From density inequalities to an energy bound: W³⁵⁺

W³⁵⁺ (yttrium-like tungsten) has 39 electrons and a fixed nucleus, with H = Σᵢ(−½∇ᵢ² − 74/rᵢ) + W (continuum, nonrelativistic, atomic units), where W sums 1/rᵢⱼ over 741 pairs. A state with density ρ has kinetic energy T ≥ K∫ρ^(5/3) with K = 2.235 (Lieb–Thirring, with Frank, Hundertmark, Jex and Nam's constant), and ⟨W⟩ ≥ D(ρ) − C∫ρ^(4/3) with C = 1.68 (Lieb–Oxford), where D is the Hartree energy. Use them to bound W³⁵⁺'s lowest energy E.

Bounds are rounded outwards (lower ones down, upper ones up). Gaps and percentages come from the printed numbers.

The Hartree–Fock determinant [Kr] 4d³ ⁴F gives E ≤ −14591. It has T = 14591 against K∫ρ^(5/3) = 10776, and a repulsion 248 below its Hartree energy against the allowance C∫ρ^(4/3) = 536 (ρ spherically averaged). So Lieb–Thirring gives away 3815, or 26% of T, and Lieb–Oxford 288.

Without W, Lieb–Thirring gives E ≥ −1.471 × 74² × 39^(1/3) ≥ −27317, where the exact shells give −74²(2/2 + 8/8 + 18/18 + 11/32) ≥ −18311. To keep W, use D(ρ) ≥ ∫Vρ − D(σ), which drops D(ρ − σ) ≥ 0. Here σ is a sum of Gaussians of charges q and radii a, with the potential V = Σq erf(r/a)/r. Then E ≥ 39μ − D(σ) + ∫min[Kρ^(5/3) − Cρ^(4/3) − (74/r − V + μ)ρ], minimized over ρ at each point. With (q, a) = (0.51, 0.0047), (3, 0.022), (11, 0.069), (24.5, 0.19) and μ = −75, E ≥ −22636. That is still 4325 below the bare shells.

Instead, apply Lieb–Thirring only to a share ε of T, just to tame the concave term, and keep the rest exact. As f(ρ) = εKρ^(5/3) − Cρ^(4/3) ≥ −C²ρ/(4εK), that costs about εT + 39C²/(4εK) = 14591ε + 12.3/ε, which suggests ε ≈ 0.029. The full bound is best at ε = 0.028, which leaves 39 electrons in h = −0.486∇² − 74/r + V − C²/(0.112K), a shift of about 11.3. Then (q, a) = (1.3, 0.012), (5.6, 0.047), (16.9, 0.14), (15.2, 0.34) gives D(σ) ≤ 3609.92 (the unrounded sum of self-energies near 56.2, 266, 814, 271 and cross terms near 169, 176, 65.5, 723, 280, 788) and, per electron, the lower bounds 1s² −2445.67, 2s² −451.51, 2p⁶ −434.32, 3s² −149.47, 3p⁶ −141.85, 3d¹⁰ −128.01, 4s² −73.14, 4p⁶ −69.89, 4d³ −64.18, so E ≥ −11588.58 − 3609.92 ≥ −15199.

A better line under f is a tangent to its convex envelope g, taken at the local value of σ: f(ρ) ≥ g(σ) + g′(σ)(ρ − σ). For ε = 0.039, g = f above ρ = (C/(2εK))³ = 895, where the determinant has about 10 electrons. Now h = −0.4805∇² − 74/r + V + g′(σ), with (q, a) = (0.17, 0.0061), (1.2, 0.014), (5.6, 0.049), (16.9, 0.14), (15.1, 0.34). The tables give its terms at a few radii (adding V's parts as rounded), and then its filled levels beside the unscreened ones.

r | σ | V | g′(σ)
0.01 | 65700 | 17 + 83 + 127 + 136 + 50 = 413 | 146
0.02 | 18600 | 8 + 57 + 122 + 135 + 50 = 372 | 42.6
0.05 | 4060 | 3 + 24 + 95 + 131 + 50 = 303 | 1.24
0.1 | 860 | 2 + 12 + 56 + 116 + 49 = 235 | −8.09
0.2 | 193 | 0.8 + 6.0 + 28.0 + 80.8 + 44.9 = 160.5 | −8.09
0.5 | 7.94 | 0.3 + 2.4 + 11.2 + 33.8 + 29.1 = 76.8 | −8.09
1 | 0.0121 | 0.2 + 1.2 + 5.6 + 16.9 + 15.1 = 39.0 | −8.09

subshell | electrons | −74²/(1.922n²) | determinant's orbital energy | level ≥
1s | 2 | −2849 | −2416 | −2384.32
2s | 2 | −712 | −447 | −445.45
2p | 6 | −712 | −430 | −430.79
3s | 2 | −317 | −144 | −146.54
3p | 6 | −317 | −136 | −139.60
3d | 10 | −317 | −122 | −126.67
4s | 2 | −178 | −64.5 | −70.32
4p | 6 | −178 | −60.8 | −67.28
4d | 3 | −178 | −55.3 | −61.79

With D(σ) ≤ 3600.51 (the unrounded sum of self-energies near 1.89, 41.0, 255, 814, 268 and cross terms near 15.1, 21.8, 23.1, 8.52, 149, 163, 60.1, 720, 278, 783) and ∫[σg′(σ) − g(σ)] ≤ 134.51, E ≥ −11371.35 − 3600.51 − 134.51 ≥ −15107. Other shares, with σ refitted, give:

ε | constant shift: E ≥ | tangent: E ≥ | gain
0.01 | −15722 | −15721 | 1
0.02 | −15254 | −15228 | 26
0.08 | −15747 | −15215 | 532
0.2 | −17994 | −15719 | 2275

Evaluating each step in the determinant splits the gap (uncertified):

step | constant, ε = 0.028 | tangent, ε = 0.039
Lieb–Oxford | 288.0 | 288.0
Lieb–Thirring on εT | 106.8 | 148.8
replacing f by a line | 205.4 | 72.6
D(ρ − σ) | 0.9 | 0.5
the rest (orbital relaxation, mesh and rounding) | 6.9 | 6.1

The pointwise, constant and tangent bounds miss the determinant by 55%, 4.2% and 3.5% of its energy. In the last, Lieb–Oxford causes 56% of the gap. The bound −15107 closes 86% of the bare shells' gap. Onsager's smearing, which needs no share of T, gives the best bound, E ≥ −14824. The pointwise, constant and tangent bounds took 0.6, 0.9 and 6 seconds, but the constant one started from the σ of Onsager's bound, which took 4.